Barta and Temple with polynomials for a quartic potential in a box

(a) A particle in the interval |x| < 1, with ψ = 0 on the boundary, has H = −d²/dx² + V with V = −4x⁴ (ħ²/2m = 1). E₀ is its lowest energy. Enclose E₀.
(b) As in (a), with V = −8x⁴.
(c) As in (a), with V = −12x⁴.

Bounds are rounded outwards (lower ones down, upper ones up), the second level without V is rounded down, and energy variances are rounded up. Gaps and percentages come from the rounded numbers as printed.

(a) The ground state has no node, so work among even states. By symmetry all formulas are written for x > 0.

If ψ > 0 inside, Barta's inequality gives E₀ ≥ inf U, where U = Hψ/ψ.

For ψ = (1 − x²)(1 − 9x²/80) = 1 − 89x²/80 + 9x⁴/80, Hψ = 89/40 − 27x²/20 − 4x⁴ + 89x⁶/20 − 9x⁸/20, and
  (1 − x)(1 + x)(80 − 9x²)(U − 89/40) = 3601x²/40 − 13601x⁴/40 + 356x⁶ − 36x⁸ = x²(x² − 1/2)²(312 − 36x²) + x²(1 − x²)(441/40 − 8x²) + x² ≥ 0
so E₀ ≥ 89/40 = 2.225.

Without V the second level of this sector is 9π²/4 > 22. As
  V + 4 = 4 − 4x⁴ = (1 − x²)(4 + 4x²) ≥ 0
H's second level is E₁ ≥ 22 − 4 = 18 = ρ. If E₁ ≥ ρ, then (H − E₀)(H − ρ) ≥ 0, so a state of mean energy η < ρ and variance σ² gives Temple's bounds η − σ²/(ρ − η) ≤ E₀ ≤ η.

For ψ = 1 − 6x²/5 + x⁴/5, (H − 2)ψ = 2/5 − 22x⁴/5 + 24x⁶/5 − 4x⁸/5. Averaging over the normalized measure, ⟨xⁿ⟩ = 1/(n + 1). Then
  ‖ψ‖² = ⟨1 − 12x²/5 + 46x⁴/25 − 12x⁶/25 + x⁸/25⟩ = 1 − 4/5 + 46/125 − 12/175 + 1/225 = 3968/7875
  (ψ, (H − 2)ψ) = ⟨2/5 − 12x²/25 − 108x⁴/25 + 252x⁶/25 − 186x⁸/25 + 48x¹⁰/25 − 4x¹²/25⟩ = 2/5 − 4/25 − 108/125 + 36/25 − 62/75 + 48/275 − 4/325 = 8128/53625
  ‖(H − 2)ψ‖² = ⟨4/25 − 88x⁴/25 + 96x⁶/25 + 468x⁸/25 − 1056x¹⁰/25 + 752x¹²/25 − 192x¹⁴/25 + 16x¹⁶/25⟩ = 4/25 − 88/125 + 96/175 + 52/25 − 96/25 + 752/325 − 64/125 + 16/425 = 16256/193375
so η = 2 + (8128/53625)/(3968/7875) = 20399/8866 and σ² = (16256/193375)/(3968/7875) − (2667/8866)² < 0.0764. Thus E₀ ≥ 20399/8866 − 0.0764/(18 − 20399/8866) > 2.2959.

So 2.2959 ≤ E₀ ≤ 2.3009, a gap of 0.20% of the kinetic energy (2.47). Numerically (uncertified) E₀ ≈ 2.29795. On the same scale the lower bounds 2.2250 and 2.2959 miss it by 3.0% and 0.083%, and the upper by 0.12%.

(b) For ψ = (1 − x²)(1 + x²/100) = 1 − 99x²/100 − x⁴/100, Hψ = 99/50 + 3x²/25 − 8x⁴ + 198x⁶/25 + 2x⁸/25, and
  (1 − x)(1 + x)(100 + x²)(U − 99/50) = 10401x²/50 − 39901x⁴/50 + 792x⁶ + 8x⁸ = x²(x² − 1/2)²(800 + 8x²) + x²(401/50 − x²/50) ≥ 0
so E₀ ≥ 99/50 = 1.98.

As
  V + 8 = 8 − 8x⁴ = (1 − x²)(8 + 8x²) ≥ 0
H's second level is E₁ ≥ 22 − 8 = 14 = ρ.

For ψ = 1 − x², (H − 2)ψ = 2x² − 8x⁴ + 8x⁶. Averaging over the normalized measure, ⟨xⁿ⟩ = 1/(n + 1). Then
  ‖ψ‖² = ⟨1 − 2x² + x⁴⟩ = 1 − 2/3 + 1/5 = 8/15
  (ψ, (H − 2)ψ) = ⟨2x² − 10x⁴ + 16x⁶ − 8x⁸⟩ = 2/3 − 2 + 16/7 − 8/9 = 4/63
  ‖(H − 2)ψ‖² = ⟨4x⁴ − 32x⁶ + 96x⁸ − 128x¹⁰ + 64x¹²⟩ = 4/5 − 32/7 + 32/3 − 128/11 + 64/13 = 2732/15015
so η = 2 + (4/63)/(8/15) = 89/42 and σ² = (2732/15015)/(8/15) − (5/42)² < 0.327. Thus E₀ ≥ 89/42 − 0.327/(14 − 89/42) > 2.0915.

So 2.0915 ≤ E₀ ≤ 2.1191, a gap of 1.1% of the kinetic energy (2.49). Numerically (uncertified) E₀ ≈ 2.11767. On the same scale the lower bounds 1.9800 and 2.0915 miss it by 5.5% and 1.1%, and the upper by 0.057%.

(c) For ψ = (1 − x²)(1 + 3x²/20) = 1 − 17x²/20 − 3x⁴/20, Hψ = 17/10 + 9x²/5 − 12x⁴ + 51x⁶/5 + 9x⁸/5, and
  (1 − x)(1 + x)(20 + 3x²)(U − 17/10) = 649x²/10 − 2349x⁴/10 + 204x⁶ + 36x⁸ = x²(x² − 1/2)²(240 + 36x²) + x²(49/10 − 39x²/10) ≥ 0
so E₀ ≥ 17/10 = 1.7.

As
  V + 12 = 12 − 12x⁴ = (1 − x²)(12 + 12x²) ≥ 0
H's second level is E₁ ≥ 22 − 12 = 10 = ρ.

For ψ = 1 − x², (H − 2)ψ = 2x² − 12x⁴ + 12x⁶. Averaging over the normalized measure, ⟨xⁿ⟩ = 1/(n + 1). Then
  ‖ψ‖² = ⟨1 − 2x² + x⁴⟩ = 1 − 2/3 + 1/5 = 8/15
  (ψ, (H − 2)ψ) = ⟨2x² − 14x⁴ + 24x⁶ − 12x⁸⟩ = 2/3 − 14/5 + 24/7 − 4/3 = −4/105
  ‖(H − 2)ψ‖² = ⟨4x⁴ − 48x⁶ + 192x⁸ − 288x¹⁰ + 144x¹²⟩ = 4/5 − 48/7 + 64/3 − 288/11 + 144/13 = 2572/15015
so η = 2 + (−4/105)/(8/15) = 27/14 and σ² = (2572/15015)/(8/15) − (1/14)² < 0.317. Thus E₀ ≥ 27/14 − 0.317/(10 − 27/14) > 1.8892.

So 1.8892 ≤ E₀ ≤ 1.9286, a gap of 1.6% of the kinetic energy (2.52). Numerically (uncertified) E₀ ≈ 1.92539. On the same scale the lower bounds 1.7000 and 1.8892 miss it by 8.9% and 1.4%, and the upper by 0.13%.